Band minimum with Raman-type spin–orbit coupling, in a rectangular lattice with plane group p2gg

A spin-½ particle in the infinite plane has H = p² + 0.6 p₁σy + 0.2 σz + V, where p₁ and p₂ are the components of −i∇ along ∇x and across it (on the side of ∇y), and

V = C₁ + 0.6 C₂ − 0.8 C₃
C₁ = cos x cos y
C₂ = cos 2y
C₃ = sin x sin 2y

The coordinates are the phases bᵢ·r of the cell's reciprocal basis, so ∇² = ∂x² + 0.5∂y², with energies in units of ħ²b₁²/2m. Reciprocal vectors G = (h, j) have integer entries, and |G|² = h² + 0.5j². Bound its least energy E₁ over all Bloch vectors.

Bounds are rounded outwards (lower ones down, upper ones up), and squared distances are rounded up. Percentages come from the printed numbers.

Term by term V ≥ −(1×1 + 0.6×1 + 0.8×1) = −2.4, and subdividing the cell proves V ≥ v = −1.16. First bound E₀, the least energy of p² + V, whose eigenfunction is positive and so fully symmetric.

function | t = p² | mean square
f₁ = 1 | 0 | 1
f₂ = cos x cos y | 1.5 | 1/4
f₃ = cos 2y | 2 | 1/2
f₄ = sin x sin 2y | 3 | 1/4
f₅ = cos 2x | 4 | 1/2
f₆ = sin 2x sin y | 4.5 | 1/4
f₇ = cos x cos 3y | 5.5 | 1/4
f₈ = cos 2x cos 2y | 6 | 1/4
f₉ = sin 2x sin 3y | 8.5 | 1/4

C₁f₁ = f₂
C₂f₁ = f₃
C₃f₁ = f₄
Vf₁ = f₂ + 0.6 f₃ − 0.8 f₄
C₁f₂ = (1/4) f₁ + (1/4) f₃ + (1/4) f₅ + (1/4) f₈
C₂f₂ = (1/2) f₂ + (1/2) f₇
C₃f₂ = (1/4) f₆ + (1/4) f₉
Vf₂ = 0.25 f₁ + 0.3 f₂ + 0.25 f₃ + 0.25 f₅ − 0.2 f₆ + 0.3 f₇ + 0.25 f₈ − 0.2 f₉

Orthogonal to f₁ and f₂, p² + V ≥ t + v ≥ 2 − 1.16 = 0.84. So E = −0.304 is a lower bound if the Schur complement of p² + V − E on f₁ and f₂ is nonnegative. Each other function lowers that by at most the product of its couplings over t + v − E, which leaves [[a, b], [b, c]], with
a = 0.304 − 0.18/1.144 − 0.16/2.144 ≥ 0.072
c = 0.526 − 0.03125/1.144 − 0.03125/3.144 − 0.01/3.644 − 0.0225/4.644 − 0.015625/5.144 − 0.01/7.644 ≥ 0.4768
|b| = |0.25 − 0.075/1.144| ≤ 0.1845
As a > 0 and ac ≥ b², E₀ ≥ −0.304. From above, f₁ + u f₂ has energy (0.5 u + 0.45 u²)/(1 + 0.25 u²), and u = −0.52 gives E₀ ≤ −0.129. More functions give −0.2312 ≤ E₀ ≤ −0.2311.

Without V the least energy is min [p² − √(0.36 p² + 0.04)] = −0.2, so E₁ ≥ −1.360. Multiplying the minimizing spinor plane wave by that eigenfunction gives E₁ ≤ E₀ − 0.2 ≤ −0.431. Completing squares, H = (p₁ + 0.3σy)² + p₂² − 0.09 + 0.2σz + V. A gauge field, even a matrix one, can't bring the kinetic energy below that of the spinor's modulus, so this diamagnetic inequality gives E₁ ≥ E₀ − 0.09 − 0.2 ≥ −0.522. Or give a share s of p² to the spin terms and the rest to V, and add the two parts' least energies. These rows include the best of s = 0.1, 0.2, …, 0.9:

s | spin part ≥ | lattice part ≥ | E₁ ≥
0.2 | −0.473 | −0.270 | −0.743
0.4 | −0.270 | −0.324 | −0.594
0.6 | −0.217 | −0.405 | −0.622

V's symmetries, with the spin turned to match and time reversed for each reflection, leave 1/4 of the zone, a quadrilateral with corners Γ = (0, 0), Y = (0, 1/2), X = (1/2, 0) and S = (1/2, 1/2). Keep 130 spinor waves, and use H ≥ p² − 0.6 |p| − 1.36 on the rest, with |p| ≥ |G| − max |k|, in a Schur complement at energy 0.4, to get a lower matrix. Cut the domain into cells, and let μ be the lower matrix's least eigenvalue at k, which is at most the lowest band there. For any point c, μ − |k − c|² is concave in k, so its least value at the corners bounds the whole cell. With rounded entries, eight triangles give E₁ ≥ −0.453:

corners | μ there | c | squared distance to c | least difference
Γ, (0, 1/4), (1/4, 1/4) | −0.442, −0.417, −0.404 | (0.07, 0.07) | 0.008, 0.022, 0.049 | −0.453
Γ, (1/8, 0), (1/8, 1/8) | −0.442, −0.439, −0.433 | (0.05, 0.01) | 0.003, 0.006, 0.013 | −0.446
(0, 1/4), Y, (1/4, 1/4) | −0.417, −0.346, −0.404 | (0.1, 0.25) | 0.010, 0.042, 0.023 | −0.427
(1/8, 0), (1/4, 0), (1/8, 1/8) | −0.439, −0.428, −0.433 | (0.14, 0.01) | 0.001, 0.013, 0.007 | −0.441
(1/8, 1/8), (1/4, 0), (1/4, 1/4) | −0.433, −0.428, −0.404 | (0.17, 0.08) | 0.004, 0.010, 0.021 | −0.438
(1/4, 0), X, (1/4, 1/4) | −0.428, −0.358, −0.404 | (0.25, 0.03) | 0.001, 0.063, 0.025 | −0.429
(1/4, 1/4), Y, S | −0.404, −0.346, −0.310 | (0.21, 0.32) | 0.005, 0.061, 0.101 | −0.411
(1/4, 1/4), X, S | −0.404, −0.358, −0.310 | (0.31, 0.19) | 0.006, 0.055, 0.085 | −0.413

Ritz's value at Γ gives E₁ ≤ −0.441125. The slack is the distance to the best upper bound, as a share of E₀ − E₁ ≈ 0.210. Now bisect the worst cell repeatedly, each half keeping its parent's bound if that is better. Here the corner values and distances aren't rounded.

method | E₁ ≥ | slack | time
diamagnetic | −0.522 | 39% | –
sharing, s = 0.4 | −0.594 | 73% | –
two triangles | −0.481 | 19% | 37 ms
eight triangles | −0.4495 | 4.0% | 0.2 s
30 triangles | −0.441143 | 0.0086% | 0.8 s

So −0.441143 ≤ E₁ ≤ −0.441125. The spin terms gain between 1.04 and 1.06 times what they do without V. At other couplings:

spin–orbit terms times | E₀ − E₁ | without V | a near-best k
0.5 | [0.202, 0.203] | 0.200 | (0, 0)
1 | [0.209, 0.211] | 0.200 | (0, 0)
1.5 | [0.259, 0.260] | 0.252 | (0.38, 0)